Mean-field theory and entanglement in the transverse-field Ising model on a triangle with a tail

Each site has a spin ½ with Pauli matrices X, Y, Z, and a string is a product of these. Is the lowest energy of a product of single-site states also a lower bound on the lowest eigenvalue E₀?
  (a) H = 3Z₁Z₂ + 3Z₁Z₃ + 3Z₂Z₃ − Z₃Z₄ − 4X₁ − 4X₂ − X₃ − X₄
  (b) H = −Z₁Z₂ − Z₁Z₃ − Z₂Z₃ − Z₃Z₄ − 2X₁ − 2X₂ − 2X₃ − 2X₄

Bounds are rounded outwards (lower ones down, upper ones up). Percentages come from the rounded numbers as printed.

(a) Such a product, with Bloch vectors (xᵢ, yᵢ, zᵢ), has the energy E = 3z₁z₂ + 3z₁z₃ + 3z₂z₃ − z₃z₄ − 4x₁ − 4x₂ − x₃ − x₄. Each vector has length at most 1, so with one Lagrange multiplier for each site,
  L = (9/2)(x₁² + z₁²) + (9/2)(x₂² + z₂²) + (7/2)(x₃² + z₃²) + (3/2)(x₄² + z₄²) ≤ 14,
and completing the squares gives
  2E + L + 508/63 = (1/6)(3x₄ − 2)² + (1/6)(−2z₃ + 3z₄)² + (1/14)(7x₃ − 2)² + (1/18)(9x₁ − 8)² + (1/18)(9x₂ − 8)² + (1/2)(3z₁ + 2z₂ + 2z₃)² + (1/10)(5z₂ + 2z₃)² + (13/30)z₃².
So every product of single-site states, and every mixture of them, has E ≥ −(14 + 508/63)/2 = −695/63 ≥ −11.0318.

Now allow entanglement, and start from the state with X₁ = X₂ = X₃ = X₄ = 1. With c = cos θ and s = sin θ, U = exp(iθG/2) has U†PU = cP + i·sPG if P anticommutes with G. Apply U in turn for
  G = Y₂Z₃, c₁ = 15/17, s₁ = −8/17
  G = Z₁Y₃, c₂ = 12/13, s₂ = −5/13
  G = Z₃Y₄, c₃ = 15/17, s₃ = 8/17
Only products of the fixed strings have nonzero means in the starting state, so ⟨Z₁Z₂⟩ = 0, ⟨Z₁Z₃⟩ = c₁s₂ = −75/221, ⟨Z₂Z₃⟩ = s₁c₂ = −96/221, ⟨Z₃Z₄⟩ = s₃ = 8/17, ⟨X₁⟩ = c₂ = 12/13, ⟨X₂⟩ = c₁ = 15/17, ⟨X₃⟩ = c₁c₂c₃ = 2700/3757, ⟨X₄⟩ = c₃ = 15/17. This gives ⟨H⟩ = 3·(−75/221) + 3·(−96/221) − 8/17 − 4·(12/13) − 4·(15/17) − 2700/3757 − 15/17 ≤ −11.6145. That is 5.3% deeper than the bound on products. So mean-field theory gives no lower bound, and every ground state is entangled.

On any set of mutually anticommuting strings P, Σ⟨P⟩² ≤ 1, because the operator Σ⟨P⟩P has the mean Σ⟨P⟩² and squares to that same number. These inequalities can be added with weights. The weighted sets
  2 × {Z₁Z₂, X₁}
  1 × {Z₁Z₂, X₂}
  2 × {Z₁Z₃, X₁}
  1 × {Z₁Z₃, X₃}
  3 × {Z₂Z₃, X₂}
  1 × {Z₃Z₄, X₄}
add up to 3⟨Z₁Z₂⟩² + 3⟨Z₁Z₃⟩² + 3⟨Z₂Z₃⟩² + ⟨Z₃Z₄⟩² + 4⟨X₁⟩² + 4⟨X₂⟩² + ⟨X₃⟩² + ⟨X₄⟩² ≤ 10. By Cauchy–Schwarz, with each squared coupling divided by its coefficient in that sum,
  ⟨H⟩² ≤ 10·(9/3 + 9/3 + 9/3 + 1 + 16/4 + 16/4 + 1 + 1) = 200,
so all states have ⟨H⟩ ≥ −10√2 ≥ −14.1422.

Hence −14.1422 ≤ E₀ ≤ −11.6145, a gap of 22% of the trial energy's depth below the spectrum's mean (at 0). Numerically (uncertified) E₀ ≈ −11.6908, so the lower bound has 97% of the slack.

(b) Here E = −z₁z₂ − z₁z₃ − z₂z₃ − z₃z₄ − 2x₁ − 2x₂ − 2x₃ − 2x₄. With
  L = (5/2)(x₁² + z₁²) + (5/2)(x₂² + z₂²) + (5/2)(x₃² + z₃²) + (5/2)(x₄² + z₄²) ≤ 10,
we have
  2E + L + 32/5 = (1/10)(5x₁ − 4)² + (1/10)(5x₂ − 4)² + (1/10)(5x₃ − 4)² + (1/10)(5x₄ − 4)² + (1/10)(−2z₃ + 5z₄)² + (1/10)(5z₁ − 2z₂ − 2z₃)² + (7/30)(3z₂ − 2z₃)² + (23/30)z₃².
So every product of single-site states has E ≥ −(10 + 32/5)/2 = −41/5 = −8.2.

Now allow entanglement, and start from the state with X₁ = X₂ = X₃ = X₄ = 1. Apply U in turn for
  G = Z₁Y₂, c₁ = 24/25, s₁ = 7/25
  G = Z₁Y₃, c₂ = 24/25, s₂ = 7/25
  G = Z₂Y₃, c₃ = 24/25, s₃ = 7/25
  G = Z₃Y₄, c₄ = 24/25, s₄ = 7/25
Then ⟨Z₁Z₂⟩ = s₁ = 7/25, ⟨Z₁Z₃⟩ = s₂c₃ + s₁c₂s₃ = 5376/15625, ⟨Z₂Z₃⟩ = s₁s₂c₃ + c₂s₃ = 5376/15625, ⟨Z₃Z₄⟩ = s₄ = 7/25, ⟨X₁⟩ = c₁c₂ = 576/625, ⟨X₂⟩ = c₁c₃ = 576/625, ⟨X₃⟩ = c₂c₃c₄ − s₁s₂s₃c₄ = 337368/390625, ⟨X₄⟩ = c₄ = 24/25. This gives ⟨H⟩ = −7/25 − 5376/15625 − 5376/15625 − 7/25 − 2·(576/625) − 2·(576/625) − 2·(337368/390625) − 2·(24/25) ≤ −8.5818. That is 4.7% deeper than the bound on products, so the ground state is entangled.

The weighted sets
  1 × {Z₁Z₂, X₁}
  1 × {Z₁Z₃, X₃}
  1 × {Z₂Z₃, X₂}
  1 × {Z₃Z₄, X₄}
add up to ⟨Z₁Z₂⟩² + ⟨Z₁Z₃⟩² + ⟨Z₂Z₃⟩² + ⟨Z₃Z₄⟩² + ⟨X₁⟩² + ⟨X₂⟩² + ⟨X₃⟩² + ⟨X₄⟩² ≤ 4. By Cauchy–Schwarz,
  ⟨H⟩² ≤ 4·(1 + 1 + 1 + 1 + 4 + 4 + 4 + 4) = 80,
so all states have ⟨H⟩ ≥ −4√5 ≥ −8.9443.

Hence −8.9443 ≤ E₀ ≤ −8.5818, a gap of 4.2% of the trial energy's depth below the spectrum's mean (at 0). Numerically E₀ ≈ −8.5985, so the lower bound has 95% of the slack.